Bounds on the lowest ²B₂ and ⁴B₂ levels of three electrons on charges 3/2, 3/2, 3/2 and 1 (60° rhombus, R = 1.5 bohr)

Three electrons move in the continuum around fixed point charges: X(1), X(2), X(3) and X(4) go round a rhombus of side R, whose angle at X(1) is 60°, where R = 1.5. In atomic units Ĥ = h₁ + h₂ + h₃ + 1/r₁₂ + 1/r₁₃ + 1/r₂₃, with h = −∇²/2 − (3/2)/r_X(1) − (3/2)/r_X(2) − (3/2)/r_X(3) − 1/r_X(4). Energies omit the Coulomb energy among the centres, 3·(3/2)/1.5 + 2·(9/4)/1.5 + (9/4)/2.598 ≈ 6.866. The point group is C2v, with X(1) at (0, 1.30, −0.07), X(2) at (0, 0, 0.68), X(3) at (0, −1.30, −0.07) and X(4) at (0, 0, −0.82). In each of the sectors ²B₂ (transforming like y) and ⁴B₂, the levels are E₀ ≤ E₁ ≤ …, with each multiplet counted once. Enclose E₀.

Bounds are rounded outwards (lower ones and ρ down, upper ones up). Percentage gaps come from the printed numbers.

The simplest bound unites the centres. With the hydrogen-like g_A = −∇²/2 − 5.5/r_A, h = (3/11)g_X(1) + (3/11)g_X(2) + (3/11)g_X(3) + (2/11)g_X(4), so dropping the repulsion and filling each g's shells gives at least −34.03125 for doublets (1s² 2s) and −22.6875 for quartets (1s 2s 2p). The states of h below −0.78 are counted by the eigenvalues above 1 of its Birman–Schwinger kernel. Expanding that in 1540 Sturmians, with a bound on the rest, shows that eigenvalue number 29 is at most 0.962, so there are only 28: 12×a₁ + 7×b₂ + 6×b₁ + 3×a₂. Gaussian orbitals |i⟩ approximate those, and 3×b₂ + 3×a₁ + a₂ + b₁ more allow for correlation. Bounds on their residuals prove h ≥ Σ eᵢ|i⟩⟨i| − 0.78(1 − P), where P projects on all 36. These are the main ones used below, with their radius about the centre of charge, their mean inverse distance from each kind of centre (which shows where they sit) and their e:

orbital | √⟨r²⟩ | ⟨1/r_X(1)⟩ | ⟨1/r_X(2)⟩ | ⟨1/r_X(4)⟩ | e
1a₁ | 1.09 | 0.83 | 1.29 | 0.91 | −4.071
1b₂ | 1.50 | 1.09 | 0.70 | 0.68 | −3.201
2a₁ | 1.41 | 0.67 | 1.19 | 0.95 | −2.809
3a₁ | 1.71 | 0.89 | 0.67 | 0.89 | −2.320
1b₁ | 1.7 | 0.57 | 0.68 | 0.64 | −2.219
4a₁ | 2.4 | 0.48 | 0.55 | 0.51 | −1.741
2b₂ | 2.2 | 0.54 | 0.56 | 0.53 | −1.637
1a₂ | 2.3 | 0.52 | 0.48 | 0.47 | −1.543
5a₁ | 2.4 | 0.43 | 0.52 | 0.50 | −1.432

Without repulsion a configuration has its bare energy, the sum of its e. Bazley's projection restores part of the repulsion: by Cauchy–Schwarz, 1/r₁₂ is at least the operator that is (Q r₁₂ Q)⁻¹ on a set Q of orbital pairs and 0 elsewhere. One use of it is to split Ĥ into pairs, as half the sum of hᵢ + hⱼ + 2/rᵢⱼ. Each term is then above −6.228 (³B₂) as a triplet and −6.631 (¹A₁) as a singlet. That gives (3/4)(−6.228 − 6.631) ≥ −9.645 for doublets, which have on average 3/2 pairs of each kind, and (3/2)(−6.228) ≥ −9.342 for quartets, whose three pairs are all triplets. With the three projected repulsions kept together, a state with an electron outside P is only known to lie above the other two electrons' bound plus that electron's −0.78. That is a ceiling on the bounds, at −7.336 − 0.78 = −8.116 for doublets and −6.735 − 0.78 = −7.515 for quartets. With all pairs in Q, the sectors with the lowest bounds are:

sector | lowest configuration | bare | configurations | E₀ ≥
²B₂ | (1a₁)² 1b₂ | −4.071 − 4.071 − 3.201 = −11.343 | 4070 | −9.351
²A₁ | (1a₁)² 2a₁ | −4.071 − 4.071 − 2.809 = −10.951 | 4155 | −8.916
²B₁ | (1a₁)² 1b₁ | −4.071 − 4.071 − 2.219 = −10.361 | 3699 | −8.488
²A₂ | (1a₁)² 1a₂ | −4.071 − 4.071 − 1.543 = −9.685 | 3616 | ceiling
⁴B₂ | 1a₁ 1b₂ 2a₁ | −4.071 − 3.201 − 2.809 = −10.081 | 1860 | −8.440
⁴A₂ | 1a₁ 1b₂ 1b₁ | −4.071 − 3.201 − 2.219 = −9.491 | 1738 | −7.945
⁴A₁ | 1a₁ 2a₁ 3a₁ | −4.071 − 2.809 − 2.320 = −9.200 | 1815 | −7.604
⁴B₁ | 1a₁ 2a₁ 1b₁ | −4.071 − 2.809 − 2.219 = −9.099 | 1727 | ceiling

The next bare energies in ²B₂ are 1a₁ 1b₂ 2a₁ at −10.081, (1a₁)² 2b₂ at −9.779 and 1a₁ 1b₂ 3a₁ at −9.592. The next bare energies in ⁴B₂ are 1a₁ 1b₂ 3a₁ at −9.592, 1a₁ 1b₂ 4a₁ at −9.013 and 1a₁ 1b₂ 5a₁ at −8.704. With Q limited to pairs of the lowest orbitals (40 s in all), the ceiling and the first two levels' bounds are:

orbitals | ²B₂ ceiling | E₀ ≥ | E₁ ≥ | ⁴B₂ ceiling | E₀ ≥ | E₁ ≥
2 | −8.190 | −9.587 | −9.502 | −7.661 | −9.587 | −9.098
3 | −8.174 | −9.484 | −9.096 | −7.555 | −9.096 | −8.543
4 | −8.163 | −9.450 | −9.021 | −7.539 | −8.529 | −8.501
6 | −8.148 | −9.433 | −9.006 | −7.537 | −8.520 | −8.190
9 | −8.147 | −9.423 | −8.780 | −7.534 | −8.501 | −8.124
13 | −8.142 | −9.406 | −8.439 | −7.529 | −8.486 | −8.102
28 | −8.135 | −9.391 | −8.321 | −7.525 | −8.472 | −8.079
32 | −8.122 | −9.369 | −8.298 | −7.520 | −8.455 | −8.058
36 | −8.116 | −9.351 | −8.280 | −7.515 | −8.440 | −8.047

For a normalized ψ of K symmetrized correlated Gaussians, λ = ⟨Ĥ⟩ is an upper bound and r = (Ĥ − λ)ψ is the residual. If λ < ρ ≤ E₁, then (Ĥ − E₀)(Ĥ − ρ) ≥ 0, which gives Temple's E₀ ≥ λ − ‖r‖²/(ρ − λ). Even with half its kinetic energy, h is certified to stay above −5.3. So with T the electrons' kinetic energy and any s > 0, Ĥ + c ≥ (T + s)/2 for c = 15.9 + s/2. Dividing the product by Ĥ + c discounts the residual's short wavelengths, and gives the weighted bound E₀ ≥ λ − μ(ρ + c)/(ρ − λ) for a certified μ ≥ 2⟨r|(T + s)⁻¹|r⟩. Both norms are rounded up far enough to cover the rounding of λ.

²B₂ has ρ = −8.28, s = 2 and c = 16.9:

K | λ | ‖r‖² | μ | Temple's bound | weighted bound | seconds
2 | −9.005 | 5.09 | 0.410 | −16.03 | −13.880 | 0.2
4 | −9.150 | 4.11 | 0.212 | −13.88 | −11.251 | 0.5
8 | −9.219 | 3.37 | 0.104 | −12.81 | −10.174 | 1.1
16 | −9.253 | 2.62 | 0.0517 | −11.95 | −9.712 | 3.3
32 | −9.270 | 1.68 | 0.0196 | −10.97 | −9.441 | 9.4
64 | −9.2771 | 0.966 | 0.00710 | −10.246 | −9.3385 | 28
128 | −9.2794 | 0.585 | 0.00223 | −9.865 | −9.2987 | 95

In the last row ρ − λ = 0.9994, so the weighted bound subtracts 0.00223·8.62/0.9994 ≤ 0.0193.

⁴B₂ has ρ = −8.047, s = 2 and c = 16.9:

K | λ | ‖r‖² | μ | Temple's bound | weighted bound | seconds
2 | −8.103 | 5.67 | 0.433 | −109.4 | −76.556 | 0.3
4 | −8.256 | 4.99 | 0.227 | −32.2 | −17.872 | 0.6
8 | −8.342 | 3.60 | 0.111 | −20.6 | −11.674 | 1.2
16 | −8.381 | 2.57 | 0.0507 | −16.08 | −9.725 | 2.9
32 | −8.398 | 1.67 | 0.0189 | −13.16 | −8.875 | 9.4
64 | −8.405 | 0.974 | 0.00616 | −11.13 | −8.558 | 29
128 | −8.4072 | 0.553 | 0.00162 | −9.95 | −8.4471 | 120

In the last row ρ − λ = 0.3602, so the weighted bound subtracts 0.00162·8.853/0.3602 ≤ 0.0399.

Here are the lower bounds together. In brackets is each one's gap to the best upper bound, relative to the ionization energy (the ion's ground energy, from a separate trial function, less this level's upper bound: −7.298 + 9.279 = 1.981 for ²B₂) and the mean electron repulsion (1.583 for ⁴B₂).

method | ²B₂ | ⁴B₂
united centres | −34.032 (1250%) | −22.688 (902%)
bare | −11.343 (104%) | −10.081 (106%)
pairs | −9.645 (18%) | −9.342 (59%)
Bazley, 36 orbitals | −9.351 (3.6%) | −8.440 (2.1%)
Temple | −9.865 (30%) | −9.95 (97%)
weighted | −9.2987 (0.97%) | −8.4471 (2.5%)
E₀ ∈ | [−9.2987, −9.2794] | [−8.440, −8.4072]

⁴B₂ − ²B₂ is in [0.8394, 0.8915], and the first row whose bound on ⁴B₂ proves that order is "Bazley, 36 orbitals". Adding at least 6.866 for the centres puts ²B₂ above −2.433, at least 0.942 above separated centres with one 1s electron on a charge 3/2, one 1s electron on another charge 3/2 and one 1s electron on another charge 3/2 (−9/8 − 9/8 − 9/8 = −3.375). Adding at least 6.866 for the centres puts ⁴B₂ above −1.574, at least 1.801 above separated centres with one 1s electron on a charge 3/2, one 1s electron on another charge 3/2 and one 1s electron on another charge 3/2. The lowest doublet is ²B₂, as the same methods give ²A₁ ≥ −8.916, ²B₁ ≥ −8.488 and at least −8.116 in every other sector. The lowest quartet is ⁴B₂, as the same methods give ⁴A₂ ≥ −7.945, ⁴A₁ ≥ −7.604 and at least −7.515 in every other sector. The last trial functions have these means, which are not bounds (Σ runs over the electrons or their pairs, and equivalent centres are averaged):

state | kinetic energy | r₁₂ | Σ1/rᵢⱼ | Σ1/r_X(1) | Σ1/r_X(2) | Σ1/r_X(4)
²B₂ | 3.736 | 1.96 | 1.893 | 2.696 | 2.945 | 2.404
⁴B₂ | 4.439 | 2.16 | 1.583 | 2.542 | 2.968 | 2.352